Closing an energy window from both sides: 8 electrons in 8 orbitals of nitrous acid with its N–O3 bond stretched to 1.95 Å

Nitrous acid (HNO₂, SMILES ON=O, with its heavy atoms numbered from the left), with its N–O3 bond stretched from 1.19 to 1.95 Å. Bond lengths in Å: O1–N 1.33. We keep 8 electrons in 8 localized RHF/cc-pVDZ orbitals, and freeze the other 16. Filled in the mean field: 1 = sp(N), 2 = π(O1–N), 3 = σ(N–O3), 4 = p(O3). Empty: 5 = π*(O1–N), 6 = σ*(N–O3), 7 = outer sp(N), 8 = outer p(O3). Outer orbitals lie beyond the valence shells.

H = Σ h_pq E_pq + ½ Σ (pq|rs)(E_pq E_rs − δ_qr E_ps), where E_pq = a_p†a_q + b_p†b_q, and a and b annihilate up and down electrons. Our bounds are for this finite model, defined by these rounded integrals, with h_pq = h_qp, (pq|rs) = (qp|rs) = (rs|pq) and all others zero. Repulsion integrals under 15 were replaced by their mean field. All energies are in millihartree.
h11 = −3876, h22 = −3154, h33 = −3828, h44 = −2864, h55 = −3526, h66 = −3039, h77 = −2161, h88 = −1552, h13 = −244, h16 = −68, h17 = 493, h24 = −16, h25 = 306, h28 = 37, h36 = −225, h37 = −233, h45 = 104, h48 = 258, h58 = −32, h67 = −103
(11|11) = 801, (11|22) = 364, (11|33) = 557, (11|44) = 242, (11|55) = 631, (11|66) = 316, (11|77) = 631, (11|88) = 258, (22|22) = 671, (22|33) = 360, (22|44) = 197, (22|55) = 458, (22|66) = 233, (22|77) = 335, (22|88) = 204, (33|33) = 701, (33|44) = 360, (33|55) = 573, (33|66) = 448, (33|77) = 459, (33|88) = 349, (44|44) = 771, (44|55) = 258, (44|66) = 666, (44|77) = 218, (44|88) = 632, (55|55) = 657, (55|66) = 328, (55|77) = 509, (55|88) = 270, (66|66) = 721, (66|77) = 274, (66|88) = 562, (77|77) = 565, (77|88) = 230, (88|88) = 557
(13|13) = 50, (15|15) = 96, (17|17) = 120, (25|25) = 106, (35|35) = 42, (36|36) = 110, (37|37) = 31, (46|46) = 35, (48|48) = 149, (57|57) = 19, (68|68) = 15
(11|13) = −27, (11|16) = −17, (11|17) = −176, (11|25) = −115, (11|28) = −19, (11|36) = 133, (11|37) = 66, (11|45) = −36, (11|58) = 48, (11|67) = 32, (22|17) = −36, (22|25) = 117, (22|36) = 63, (22|37) = 16, (22|45) = −24, (22|58) = 17, (33|13) = 54, (33|16) = 22, (33|17) = −106, (33|25) = −95, (33|36) = 119, (33|37) = 70, (33|45) = −22, (33|48) = −28, (33|67) = 38, (44|13) = 22, (44|16) = 21, (44|17) = −16, (44|25) = −26, (44|36) = −130, (44|45) = 61, (44|48) = −203, (44|58) = −42, (55|17) = −131, (55|25) = −82, (55|36) = 129, (55|37) = 62, (55|45) = −38, (55|58) = 37, (55|67) = 32, (66|13) = 28, (66|16) = 23, (66|17) = −39, (66|25) = −41, (66|36) = −109, (66|37) = 25, (66|45) = 42, (66|48) = −175, (66|58) = −31, (77|13) = −37, (77|16) = −22, (77|17) = −107, (77|25) = −76, (77|36) = 102, (77|37) = 44, (77|45) = −27, (77|58) = 35, (77|67) = 23, (88|13) = 19, (88|16) = 16, (88|17) = −21, (88|25) = −29, (88|36) = −91, (88|45) = 43, (88|48) = −146, (88|58) = −31
(12|15) = −33, (13|16) = 25, (15|18) = 16, (15|35) = 31, (15|57) = −19, (17|25) = 38, (17|36) = −42, (17|37) = −45, (17|58) = −18, (17|67) = −22, (23|35) = −16, (25|36) = −29, (25|37) = −20, (35|56) = 18, (36|37) = 28, (36|45) = −28, (36|48) = 53, (36|58) = 20, (36|67) = 17, (37|67) = 15, (45|48) = −27, (48|58) = 20

We want a narrow window on the energy E of the lowest singlet. Is the lower bound or the trial state more at fault? The variational 2-RDM (two-electron reduced density matrix) lower bound, or bootstrap, is a semidefinite program. Its unknowns are the one- and two-body moments (expectation values), and it minimizes ⟨H⟩ under conditions that the true state meets. The moments that it finds, the minimizer, need not be those of any state. They can be taken real, and averaged over spin rotations and the changes of orbitals' signs that leave H unchanged. We start with the sum rules ⟨N⟩ = 8, ⟨E_pq N⟩ = 8⟨E_pq⟩ and ⟨S²⟩ = 0, and with ⟨O†O⟩ ≥ 0 for every O that removes two electrons (the P condition), adds two (Q) or moves one (G). At each step we try further conditions, going on to larger ones, up to a limit, if none gains much. We shortlist them by their results, and from that list keep the cheapest that gains at least two thirds as much as the best. We then try some larger trial states, and take the smallest that would gain more than that condition did. As if full CI were out of reach, we allow at most 1499 coefficients.

For orbital 1, say, α1 = a1†a1, β1 = b1†b1, α1′ = 1 − α1, n1 = E11, m1 = 2 − n1, S1 is its spin, and z1, s1 and d1 project on zero, single and double occupation. A configuration lists the number of electrons in each orbital. The upper bound comes from a cheap configuration-interaction (CI) trial state, here CI in the configurations 22211000, 22111100, 22220000, 12211100, 22011200, 22201001, 12211010 and 22202000, at −16414.879. Its main configurations, with their weights rounded down, are 22111100 43.7%, 22211000 34.4%, 12211100 13.4%, 22220000 7.6%, 22011200 0.38%, 22201001 0.24%. We start from the minimizer's likeliest configuration, and add others, now and later, in order of their gains in perturbation theory. Numbers are computed in floating point unless they are called proved. Proved bounds are rounded outwards. Unproved energies and gains can be off by 1 in their last digit, as we round them so that they add up. Working uses the printed numbers, an expectation value given without working uses the unrounded moments, and a 0 may be a small number rounded.

Step 1. P, Q and G give −16473.282, which leaves a gap of 58.403. We show a few of the moments, rounded, in units of 10⁻⁴. We mostly pick ones that differ a lot from the trial state's, or that a test below depends on.
moment | meaning | trial state | minimizer
m4 | holes in p(O3) | 9267 | 7663
n5 | electrons in π*(O1–N) | 9243 | 7723
z3 | σ(N–O3) empty | 39 | 180
m1n7 | holes in sp(N) times electrons in outer sp(N) | 4 | 177
m2n7 | holes in π(O1–N) times electrons in outer sp(N) | 0 | 90
S3·S6 | spin correlation of σ(N–O3) and σ*(N–O3) | −2742 | −2937
E54 | an electron from p(O3) to π*(O1–N) | −2025 | −4585
Against the trial state, the minimizer changes the terms of H that move no electrons by +37.68. Among the others, it saves most on moving an electron from p(O3) to π*(O1–N) (−30.70), then two electrons from σ(N–O3) and p(O3) to π*(O1–N) and σ*(N–O3) (−13.42), then a pair from sp(N) to outer sp(N) (−11.41).
With K = n5 + n6 + n7 + n8 electrons excited, ⟨K(K − 1)⟩/⟨K⟩ would be 1 for double excitations alone. It is 0.78 in the trial state and 0.91 in the minimizer, whose excitations come in larger bunches.

Erdahl's T1 condition is ⟨O†O + OO†⟩ ≥ 0 for any sum O of products of three annihilators. The three-body terms cancel. T2 is like T1, but for products of a creator followed by two annihilators. The negative eigenvalues of the whole T1 matrix, over spin orbitals, add up to −5230 in those units, with most weight on products of the orbitals 346 (6%), 456 (6%), 445 (6%) and 455 (6%). Those of T2 add up to −28102, led by 6†45 (5%), 5†36 (4%), 3†45 (4%) and 4†36 (3%).

To find the numbered tests, we scan thousands of simple inequalities at the minimizer, and pick a few that it breaks, favouring short ones with a large estimated gain.

(1) X = α1′ + α2′ − α7 takes integer values, so X(X − 1) ≥ 0.
⟨½X(X − 1)⟩ = ⟨α7 + α1′α2′ − α1′α7 − α2′α7⟩ = 53 + 7 − 50 − 19 = −9, which is impossible. The trial state gives 0.2.

(2) W = 5 S3·S6 − 3 S3·S5 vanishes unless σ(N–O3) has an unpaired electron. If only orbital 6 has one too, W ≥ −15/4, and if only 5 has, W ≥ −¾. If both have, W is ½ in the quartet and −4 or 3 in the doublets. So W ≥ −4 s3.
⟨4 s3 + 5 S3·S6 − 3 S3·S5⟩ = 4(4095) + 5(−2937) − 3(757) = −576, which is impossible. The trial state gives 852.

T2′ extends T2 by letting each of its two squares add its own single annihilators, on any of the same orbitals, to O. Braces limit O to some orbitals. Three sets in braces give the orbitals for each of O's three factors. Doublet or quartet limits O to that spin. We can ask that a few orbitals have a positive reduced density matrix, with only the electron numbers and spins that the other orbitals can complete. Its higher moments are new unknowns, shared with any other condition on those orbitals.
A condition's cost is its number of Lagrange multipliers: one for an equation or inequality, and r(r + 1)/2 for each spin block with r rows, which makes 6304 for P, Q and G. Its least eigenvalue is that of its matrix at the current minimizer, in the moments' units, with a row for each distinct product of operators. Its gain is the rise in the bound when we add it and solve again. A density matrix has a row for each allowed state. Higher moments are chosen to make the least eigenvalue as large as possible, even where kept conditions share them.
To search for good orbitals for a type of condition, we estimate the gains of many choices, solve with up to three of the most promising, and list the best. Other candidates may just take the orbitals of a numbered test. In all we solve with 10 conditions, and list 6.
condition | cost | least eigenvalue | gain
(1) alone | 1 | – | 0.079
T2′ on {1,3} | 81 | −14 | 0.075
density matrix of {3,5,6} | 105 | −31 | 1.759
doublet T2 on {3,6}†{4,5}{2,4,5} | 136 | −189 | 0.797
quartet T2 on {3,4,5,6} | 300 | −238 | 1.603
(2) for every choice of orbitals | 336 | – | 0.203
We keep the density matrix of {3,5,6}, and the gap falls to 56.644.

We can also lower the upper bound. The trial state has 11 coefficients, one for each spin-adapted configuration, and we try some with more.
trial state | coefficients | fall in energy
the same CI with 22120100 and 12220100 added | 13 | 15.493
CI with a fixed number of electrons in each group of orbitals (2 in {1,7}, 2 in {2,8}, 2 in {3,6}, 2 in {4,5}) | 150 | −29.825
CI with at most two singly occupied orbitals | 630 | −73.434
CISDT (up to three electrons moved from 22111100) | 1170 | 36.903
We move to the same CI with 22120100 and 12220100 added, at −16430.372, and the gap falls to 41.151.

Step 2.
moment | meaning | trial state | minimizer
d7 | outer sp(N) doubly occupied | 0 | 41
d8 | outer p(O3) doubly occupied | 0 | 22
m4 | holes in p(O3) | 9148 | 7677
n5 | electrons in π*(O1–N) | 9125 | 7796
E63E54 | electrons from σ(N–O3) to σ*(N–O3) and from p(O3) to π*(O1–N) | 2957 | 5834

The negative eigenvalues of T1 add up to −3711, led by 346 (6%), 456 (6%), 455 (5%) and 446 (4%). Those of T2 add up to −20820, led by 6†45 (3%), 5†36 (3%), 4†56 (3%) and 3†45 (2%).

(3) The spin of π(O1–N) can couple to outer sp(N) only while that holds one electron, and S2·S7 is −¾ in a singlet and ¼ in a triplet. So S2·S7 ≤ ¼ s7.
⟨¼ s7 − S2·S7⟩ = ¼(24) − 10 = −4, which is impossible. The trial state gives 0.9. Mixing in 4/4.9 ≈ 82% of the trial state would repair it, so alone it can close at most that much of the gap.

(4) This tests the amplitude for moving two electrons from p(O3) to π*(O1–N) and outer p(O3) with the T2 operators u = b8†a4a8 and v = b4†a5a8, writing (u,v) for ⟨u†v + vu†⟩.
(u,u) = ⟨α4α8β8′ + α4′α8′β8⟩ = ⟨α8 − α4′α8 + α4′β8 − α8β8⟩ = 38 − 38 + 24 − 22 = 2
(v,v) = ⟨β4′α5α8 + β4α5′α8′⟩ = ⟨1 − β4′ − α5 − α8 + β4′α5 + β4′α8 + α5α8⟩ = 10000 − 3839 − 3898 − 38 + 155 + 24 + 7 = 2411
(u,v) = ⟨−a5†b8†b4a4⟩ = −149
For O = 16u + v, (O,O) = 256(2) + 2411 + 32(−149) = −1845, which is impossible. The trial state gives 1293.

We solve with 11 conditions, and list 8.
condition | cost | least eigenvalue | gain
(3) alone | 1 | – | 0.010
(4) with any coefficients | 3 | −6.8 | 0.155
(3) for every choice of orbitals | 56 | – | 0.011
T2′ on {4,8} | 81 | −4.6 | 0.051
density matrix of {4,5,8} | 105 | −0.59 | 0.293
quartet T2 on {3,4,5,6} | 300 | −156 | 0.639
density matrices of {1,3,6}, {1,3,7}, {2,4,8} and {4,5,8} | 420 | −3.1 | 1.265
doublet T2 on {1,3,4,5,6}†{4,5,6}{4,5,6} | 1035 | −235 | 1.044
We keep the density matrices of {1,3,6}, {1,3,7}, {2,4,8} and {4,5,8}, and the gap falls to 39.886.

trial state | coefficients | fall in energy
the same CI with 22020200 and 02111120 added | 16 | 3.078
the same CI with 22020200, 02111120, 22002200, 02211020, 22001201, 12011210, 02211200 and 02222000 added | 23 | 9.067
CI with no singly occupied orbital (DOCI) | 70 | −98.743
CISDT (up to three electrons moved from 22111100) | 1170 | 21.410
We move to the same CI with 22020200 and 02111120 added, at −16433.450, and the gap falls to 36.808.

Step 3.
moment | meaning | trial state | minimizer
m4 | holes in p(O3) | 8985 | 7779
n5 | electrons in π*(O1–N) | 8962 | 7838
E64² | a pair from p(O3) to σ*(N–O3) | 0 | −821
E34E64 | electrons from p(O3) to σ(N–O3) and from p(O3) to σ*(N–O3) | 0 | −388
E63E54 | electrons from σ(N–O3) to σ*(N–O3) and from p(O3) to π*(O1–N) | 3139 | 5890
Against the trial state, the minimizer changes the terms of H that move no electrons by +24.17. Among the others, it saves most on moving two electrons from σ(N–O3) and p(O3) to π*(O1–N) and σ*(N–O3) (−15.40), then an electron from p(O3) to π*(O1–N) (−8.61), then a pair from sp(N) to outer sp(N) (−7.67).

The negative eigenvalues of T1 add up to −3391, led by 456 (5%), 455 (5%), 346 (5%) and 556 (5%). Those of T2 add up to −19176, led by 4†56 (3%), 6†45 (3%), 5†36 (3%) and 4†45 (3%).

(5) This tests the amplitude for moving a pair from p(O3) to σ*(N–O3) with the T1 operators u = a3a6b6, v = a4b4a6 and w = a3a4b4.
(u,u) = ⟨α3α6β6 + α3′α6′β6′⟩ = ⟨α3′ − α3′α6 − α3′β6 + α6β6⟩ = 74
(v,v) = ⟨α4β4α6 + α4′β4′α6′⟩ = ⟨α6 + α4′β4′ − α4′α6 − β4′α6⟩ = 374
(w,w) = ⟨α3α4β4 + α3′α4′β4′⟩ = ⟨1 − α3′ − α4′ − β4′ + α3′α4′ + α3′β4′ + α4′β4′⟩ = 2013
(u,v) = ⟨−a3†b6†b4a4⟩ = 194
(u,w) = ⟨a6†b6†b4a4⟩ = −411
(v,w) = ⟨a6†a3 − a6†a3α4′ − a6†a3β4′⟩ = −354
For O = 7u − 2v + w, (O,O) = 49(74) + 4(374) + 2013 − 28(194) + 14(−411) − 4(−354) = −2635, which is impossible. The trial state gives 2755. So alone it can close at most 2635/5390 ≈ 49% of the gap.

(6) This tests the amplitude for moving two electrons from p(O3) to σ(N–O3) and σ*(N–O3) with the T2 operators u = b6†a4a5, v = b3†a4a5 and w = b4†a3a5.
(u,u) = ⟨α4α5β6′ + α4′α5′β6⟩ = ⟨α5 − α4′α5 + α4′β6 − α5β6⟩ = 3919 − 3756 + 1587 − 1679 = 71
(v,v) = ⟨β3′α4α5 + β3α4′α5′⟩ = ⟨α4′ − β3′α4′ + β3′α5 − α4′α5⟩ = 3890 − 1275 + 1214 − 3756 = 73
(w,w) = ⟨α3β4′α5 + α3′β4α5′⟩ = ⟨α3′ − α3′β4′ − α3′α5 + β4′α5⟩ = 2256 − 1275 − 775 + 144 = 350
(u,v) = ⟨b6†b3α4′ − b6†b3α5⟩ = −1237 − (−1244) = 7
(u,w) = ⟨−a3†b6†b4a4⟩ = 194
(v,w) = ⟨−a4†b4†b3a3⟩ = −88
For O = 2u − v − w, (O,O) = 4(71) + 73 + 350 − 4(7) − 4(194) + 2(−88) = −273, which is impossible. The trial state gives 270. So alone it can close at most 273/543 ≈ 50% of the gap.

We solve with 11 conditions, and list 8.
condition | cost | least eigenvalue | gain
(5) alone | 1 | – | 0.119
(6) alone | 1 | – | 0.093
quartet T2 on {3,4,5,6} | 300 | −172 | 0.673
(5) for every choice of orbitals | 336 | – | 0.119
T2′ on {4,5,6} | 606 | −79 | 0.083
density matrix of {3,4,5,6} | 945 | −6.8 | 3.306
doublet T2 on {1,3,4,5,6}†{4,5,6}{4,5,6} | 1035 | −248 | 0.988
T2′ on {1,3,4,5,6}†{4,5}{4,5,6} | 1395 | −326 | 1.375
We keep the density matrix of {3,4,5,6}, and the gap falls to 33.502.

trial state | coefficients | fall in energy
the same CI with 02211020 and 22002200 added | 18 | 2.653
the same CI with 02211020, 22002200, 22001201, 12011210, 02222000, 20222000, 02211200 and 22110101 added | 26 | 7.318
multireference CISD (up to two electrons moved from 22111100 or 22211000) | 513 | 17.198
CISDT (up to three electrons moved from 22111100) | 1170 | 18.332
We move to the same CI with 02211020, 22002200, 22001201, 12011210, 02222000, 20222000, 02211200 and 22110101 added, at −16440.768, and the gap falls to 26.184.

Step 4.
moment | meaning | trial state | minimizer
d7 | outer sp(N) doubly occupied | 9 | 35
m4 | holes in p(O3) | 8792 | 7813
n5 | electrons in π*(O1–N) | 8786 | 7889
E41E75 | electrons from sp(N) to p(O3) and from π*(O1–N) to outer sp(N) | −18 | −282
E63E54 | electrons from σ(N–O3) to σ*(N–O3) and from p(O3) to π*(O1–N) | 4023 | 5222

The negative eigenvalues of T1 add up to −1824, led by 456 (5%), 127 (5%), 257 (4%) and 356 (4%). Those of T2 add up to −10941, led by 5†45 (2%), 4†45 (2%), 5†46 (2%) and 4†35 (2%).

(7) This tests the amplitude for moving an electron from sp(N) to σ(N–O3) with the T2 operators u = b7†a1a7, v = b7†a3a7 and w = b5†a4a7.
(u,u) = ⟨α1α7β7′ + α1′α7′β7⟩ = ⟨α7 − α1′α7 + α1′β7 − α7β7⟩ = 53 − 49 + 37 − 35 = 6
(v,v) = ⟨α3α7β7′ + α3′α7′β7⟩ = ⟨α7 − α3′α7 + α3′β7 − α7β7⟩ = 53 − 21 + 16 − 35 = 13
(w,w) = ⟨α4β5′α7 + α4′β5α7′⟩ = ⟨α7 + α4′β5 − α4′α7 − β5α7⟩ = 53 + 211 − 24 − 29 = 211
(u,v) = ⟨a3†a1α7 − a3†a1β7⟩ = 9 − 2 = 7
(u,w) = ⟨−a4†b7†b5a1⟩ = 25
(v,w) = ⟨−a4†b7†b5a3⟩ = −32
For O = 6u − 5v − w, (O,O) = 36(6) + 25(13) + 211 − 60(7) − 12(25) + 10(−32) = −288, which is impossible. The trial state gives 310.

We solve with 24 conditions, and list 9. From a long list like this one we also drop some at random, but never the best of all.
condition | cost | least eigenvalue | gain
(7) with any coefficients | 6 | −5.5 | 0.065
T2 on {5,7}†{7}{1,3,4} | 99 | −5.5 | 0.066
density matrix of {3,4,6,8} | 945 | −0.56 | 1.506
quartet T2 on {1,3,4,6,7} | 1275 | −13 | 0.620
T2′ on {1,3,4,5,6}†{4,5}{4,5,6} | 1395 | −12 | 0.041
quartet T2 on {1,3,4,5,6,7} | 4095 | −44 | 1.273
T1 on {1,2,3,4,5,6,7} | 6958 | −65 | 1.756
T2′ on {1,3,4,6,8} | 10455 | −51 | 1.224
T2′ on {1,2,3,4,5,6}†{3,5,6}{2,3,4,5,6} | 11076 | −131 | 1.086
The last addition has cut the gain of T2′ on {1,3,4,5,6}†{4,5}{4,5,6} from 1.375 to 0.041. We keep the density matrix of {3,4,6,8}, and the gap falls to 24.678.

trial state | coefficients | fall in energy
the same CI with 12102200 and 12120110 added | 29 | 1.371
the same CI with 12102200, 12120110, 22200200 and 02220020 added | 31 | 2.240
multireference CISD (up to two electrons moved from 22111100 or 22211000) | 513 | 9.880
CISDT (up to three electrons moved from 22111100) | 1170 | 11.014
We move to the same CI with 12102200, 12120110, 22200200 and 02220020 added, at −16443.008, and the gap falls to 22.438.

Step 5.
moment | meaning | trial state | minimizer
m4 | holes in p(O3) | 8667 | 7934
n5 | electrons in π*(O1–N) | 8638 | 7996
m1n7 | holes in sp(N) times electrons in outer sp(N) | 54 | 174
n7n8 | electrons in outer sp(N) times electrons in outer p(O3) | 0 | 63
E54 | an electron from p(O3) to π*(O1–N) | −4064 | −4410
Against the trial state, the minimizer changes the terms of H that move no electrons by +18.02. Among the others, it saves most on moving an electron from p(O3) to π*(O1–N) (−7.40), then two electrons from π(O1–N) and σ(N–O3) to π*(O1–N) and σ*(N–O3) (−5.67), then a pair from π(O1–N) to π*(O1–N) (−4.82).

The negative eigenvalues of T1 add up to −1632, led by 456 (6%), 127 (5%), 257 (5%) and 356 (4%). Those of T2 add up to −9491, led by 4†45 (2%), 6†36 (1%), 5†45 (1%) and 5†46 (1%).

(8) This tests the amplitude for moving an electron from sp(N) to σ(N–O3) with the T2 operators u = b8†a1a7, v = b8†a3a7 and w = b2†a1a7.
(u,u) = ⟨α1α7β8′ + α1′α7′β8⟩ = ⟨α7 − α1′α7 + α1′β8 − α7β8⟩ = 54 − 50 + 14 − 15 = 3
(v,v) = ⟨α3α7β8′ + α3′α7′β8⟩ = ⟨α7 − α3′α7 + α3′β8 − α7β8⟩ = 54 − 23 + 15 − 15 = 31
(w,w) = ⟨α1β2′α7 + α1′β2α7′⟩ = ⟨α1′ − α1′β2′ − α1′α7 + β2′α7⟩ = 673 − 21 − 50 + 23 = 625
(u,v) = ⟨a3†a1α7 − a3†a1β8⟩ = 10 − (−5) = 15
(u,w) = ⟨b8†b2α1′ − b8†b2α7⟩ = −50 − (−7) = −43
(v,w) = ⟨−a1†b8†b2a3⟩ = −3
For O = 13u − 5v + w, (O,O) = 169(3) + 25(31) + 625 − 130(15) + 26(−43) − 10(−3) = −1131, which is impossible. The trial state gives 1084. So alone it can close at most 1131/2215 ≈ 51% of the gap.

condition | cost | least eigenvalue | gain
(8) alone | 1 | – | 0.048
(8) with any coefficients | 6 | −6.1 | 0.050
density matrices of {2,4,5}, {2,4,7}, {2,5,7} and {2,6,7} | 420 | −1.3 | 0.100
T1 on {1,2,3,4,5,6,7} | 6958 | −56 | 1.708
quartet T2 on {1,2,3,4,5,6,7} | 10878 | −69 | 2.351
T2′ on {1,2,3,5,6,7,8}†{2,4,5}{4,5,6,7} | 14262 | −57 | 1.018
doublet T2 on {1,2,3,4,5,6,7}†{2,3,4,5,6}{2,3,4,5,6} | 15400 | −71 | 0.682
We keep T1 on {1,2,3,4,5,6,7}, and the gap falls to 20.730.

trial state | coefficients | fall in energy
the same CI with 22200002 and 11112110 added | 37 | 0.861
multireference CISD (up to two electrons moved from 22111100 or 22211000) | 513 | 7.640
multireference CISD (up to two electrons moved from 22111100, 22211000 or 12211100) | 621 | 8.201
CISDT (up to three electrons moved from 22111100) | 1170 | 8.774
We move to multireference CISD (up to two electrons moved from 22111100 or 22211000), at −16450.648, and the gap falls to 13.090.

We stop here, at our limit of five steps.

These five additions cost 9373. Leaving out each addition in turn would lose 0.000, 0.596, 1.488, 1.458 and 1.708. So the density matrix of {3,5,6} could now be dropped. For comparison, with the last trial state, P, Q and G would leave 14.566 with all of T1 at a cost of 15792, or 5.665 with all of T2′ at a cost of 164856.

For the conditions that we kept, the Lagrange multipliers write H as a constant plus terms with nonnegative expectation values (a sum-of-squares certificate, too long to print). Rounding them and the trial state, checking in exact arithmetic and rounding the result outwards proves −16463.738 ≤ E ≤ −16450.648.
Evaluating the certificate in the trial state shows where the remaining gap is, rounded so as to add up: 0.898 in P, 0.815 in Q, 6.373 in G, 0.020 in the density matrix of {3,5,6}, 0.594 in the density matrices of {1,3,6}, {1,3,7}, {2,4,8} and {4,5,8}, 1.132 in the density matrix of {3,4,5,6}, 0.950 in the density matrix of {3,4,6,8} and 2.308 in T1 on {1,2,3,4,5,6,7}. Full CI, which is affordable here, gives −16452.548, so 1.900 of the gap is the trial state's own error.